Ground-state bootstrap of an anharmonic well in a magnetic field

A spinless particle of unit mass and charge moves in ℝ³, with ħ = 1, in a uniform field B = 1 along z. H = ½(p − A)² + V, with A = ½B(−y, x, 0) and
  V = 0.5x² + 0.25x⁴ − 2y² + y⁴ − 0.5z² + z⁴ + 0.25x²z² − 0.1xyz.
Bound the ground energy E₀ on both sides.

Bounds, including those on V and trial energies, are rounded outwards (lower ones down, upper ones up). Widths, growth factors and percentages come from the printed numbers, and keep two significant digits.

Expanded,
  H = 0.5p_x² + 0.5p_y² + 0.5p_z² − 0.5xp_y + 0.5yp_x + 0.25x⁴ + 0.25x²z² + y⁴ + z⁴ − 0.1xyz + 0.625x² − 1.875y² − 0.5z².
Means are averaged over the symmetries (x, y) → (−x, −y); (y, z) → (−y, −z) with complex conjugation. The equations of motion are
  i[H, x] = p_x + 0.5y
  i[H, y] = p_y − 0.5x
  i[H, z] = p_z
  i[H, p_x] = 0.5p_y − x³ − 0.5xz² + 0.1yz − 1.25x
  i[H, p_y] = −0.5p_x − 4y³ + 0.1xz + 3.75y
  i[H, p_z] = −0.5x²z − 4z³ + 0.1xy + z
and stationarity gives
  O = xy: ⟨xp_y⟩ + ⟨yp_x⟩ − 0.5⟨x²⟩ + 0.5⟨y²⟩ = 0
  O = xp_x: ⟨p_x²⟩ + 0.5⟨xp_y⟩ + 0.5⟨yp_x⟩ − ⟨x⁴⟩ − 0.5⟨x²z²⟩ + 0.1⟨xyz⟩ − 1.25⟨x²⟩ = 0
  O = yp_y: ⟨p_y²⟩ − 0.5⟨xp_y⟩ − 0.5⟨yp_x⟩ − 4⟨y⁴⟩ + 0.1⟨xyz⟩ + 3.75⟨y²⟩ = 0
  O = zp_z: ⟨p_z²⟩ − 0.5⟨x²z²⟩ − 4⟨z⁴⟩ + 0.1⟨xyz⟩ + ⟨z²⟩ = 0
No operator lowers the ground energy, so ⟨O†[H, O]⟩ ≥ 0:
  O = x − iy: −⟨xp_y⟩ + ⟨yp_x⟩ + 0.5⟨x²⟩ + 0.5⟨y²⟩ + 1 ≥ 0
  O = p_x + ip_y: −0.5⟨p_x²⟩ − 0.5⟨p_y²⟩ + ⟨x³p_y⟩ + 0.5⟨xz²p_y⟩ − 4⟨y³p_x⟩ + 0.1⟨xzp_x⟩ − 0.1⟨yzp_y⟩ + 1.25⟨xp_y⟩ + 3.75⟨yp_x⟩ + 1.5⟨x²⟩ + 6⟨y²⟩ + 0.25⟨z²⟩ − 1.25 ≥ 0
  O = p_x − ip_y: 0.5⟨p_x²⟩ + 0.5⟨p_y²⟩ − ⟨x³p_y⟩ − 0.5⟨xz²p_y⟩ + 4⟨y³p_x⟩ − 0.1⟨xzp_x⟩ + 0.1⟨yzp_y⟩ − 1.25⟨xp_y⟩ − 3.75⟨yp_x⟩ + 1.5⟨x²⟩ + 6⟨y²⟩ + 0.25⟨z²⟩ − 1.25 ≥ 0
  O = p_x − ix: −⟨p_x²⟩ + 0.5⟨xp_y⟩ − 0.5⟨yp_x⟩ − ⟨x⁴⟩ − 0.5⟨x²z²⟩ + 0.1⟨xyz⟩ + 0.25⟨x²⟩ + 0.25⟨z²⟩ + 1.125 ≥ 0
  O = p_z − iz: −⟨p_z²⟩ − 0.5⟨x²z²⟩ − 4⟨z⁴⟩ + 0.1⟨xyz⟩ + 0.25⟨x²⟩ + 7⟨z²⟩ ≥ 0
Products of x and p are Weyl-ordered.

The lowest Landau level and V ≥ −1.064, which a sum of squares proves, give E₀ ≥ −0.564. With mixed moments, H equals 0 + Σ v†Gv, where the positive pivots of G's Gaussian elimination show that it is a sum of squares:
  v = (z², y², x², 1), G = [1, 0, 0.125, −0.53; 0, 1, −0.01, −1.0475; 0.125, −0.01, 0.25, −0.1375; −0.53, −1.0475, −0.1375, 1.47], pivots ≈ 1.0, 1.0, 0.23, 0.063
    v†Gv = 0.25x⁴ − 0.02x²y² + 0.25x²z² + y⁴ + z⁴ − 0.275x² − 2.095y² − 1.06z² + 1.47
  v = (p_z, ixy, iz), G = [0.5, 0.047, −0.52; 0.047, 0.02, −0.05; −0.52, −0.05, 0.56], pivots ≈ 0.50, 0.016, 0.019
    v†Gv = 0.5p_z² + 0.02x²y² − 0.1xyz + 0.56z² − 0.52
  v = (p_y, ip_x, iy, x), G = [0.5, −0.26, −0.3, −0.25; −0.26, 0.5, 0.25, 0.65; −0.3, 0.25, 0.22, 0.29; −0.25, 0.65, 0.29, 0.9], pivots ≈ 0.50, 0.36, 0.016, 0.031
    v†Gv = 0.5p_x² + 0.5p_y² − 0.5xp_y + 0.5yp_x + 0.9x² + 0.22y² − 0.95
So E₀ ≥ 0.

By themselves, squares O†O with O above weight 2 add nothing, since their leading terms can't cancel. They count in the rows that impose both ⟨O†O⟩ ≥ 0 and ⟨O†[H, O]⟩ ≥ 0. The weights are 1 for x, y and z and 2 for each momentum. The table has the least and greatest ⟨H⟩ that the constraints allow, for all O up to a weight, from exactly checked semidefinite duals. The width between them is relative to E₀ − min V ≈ 2.20.

constraints | free moments | lower | upper | width | seconds
squares only | 21 | 0.10 | none | — | 0.02
both, weight 2 | 19 | 0.10 | 1.76 | 0.75 | 0.07
both, weight 3 | 53 | 1.094 | 1.38 | 0.13 | 0.3
both, weight 4 | 117 | 1.13376 | 1.180 | 0.021 | 4
both, weight 5 | 238 | 1.1341780 | 1.134267 | 4.0×10⁻⁵ | 53

A trial state with 24 oscillator states a mode gives E₀ ≤ 1.1341847. With constraints left out at weight 4, each bound's distance from the opposite end of the best interval, [1.1341780, 1.1341847], grows by the factor in brackets:

restriction | lower | upper
momenta appear in no product | 1.076 (×140) | 1.75 (×13)
no product of two momenta | 1.1298 (×10) | 1.229 (×2.1)
no O above weight 2 mixes variables | 1.090 (×100) | 1.29 (×3.4)
⟨O†[H, O]⟩ ≥ 0 only to weight 3, stationarity kept | 1.094 (×95) | 1.38 (×5.4)
⟨O†O⟩ only to weight 3 | 1.103 (×73) | 1.29 (×3.4)

With ⟨H⟩ at most the trial state's energy, the constraints bound other means, beside uncertified values.

mean of | certified at weight 4 | an optimum with squares only
L = xp_y − yp_x | [0.0494, 0.0535] | 0.18
x² + y² | [0.8851, 0.8919] | 1.38
x² − y² | [−0.2532, −0.2463] | −0.70
(x² + y²)² | [1.358, 1.372] | 1.92

The trial states (x + iy)ᵐ exp(−(x² + y²)/4v − z²/1.2) have energies
  m = 0: 0.25/v + 161/300 − 1.175v + 3.75v² ≤ 1.290 at v = 0.38
  m = 1: 0.5/v + 11/300 − 2.35v + 11.25v² ≤ 2.000 at v = 0.32
At B = 0, weight 4 and a trial state put the ground energy in [1.03265, 1.03305], so the diamagnetic shift is in [0.101128, 0.101535]. Keeping the zero-field state adds B²⟨x² + y²⟩/8 ≈ 0.1154, which is 14% above the shift's upper bound. In other fields, at weight 4:

B | E₀ | ⟨xp_y − yp_x⟩
0.5 | [1.058, 1.122] | [0.016, 0.055]
1.5 | [1.252, 1.288] | [0.071, 0.146]
2 | [1.405, 1.439] | [0.11, 0.23]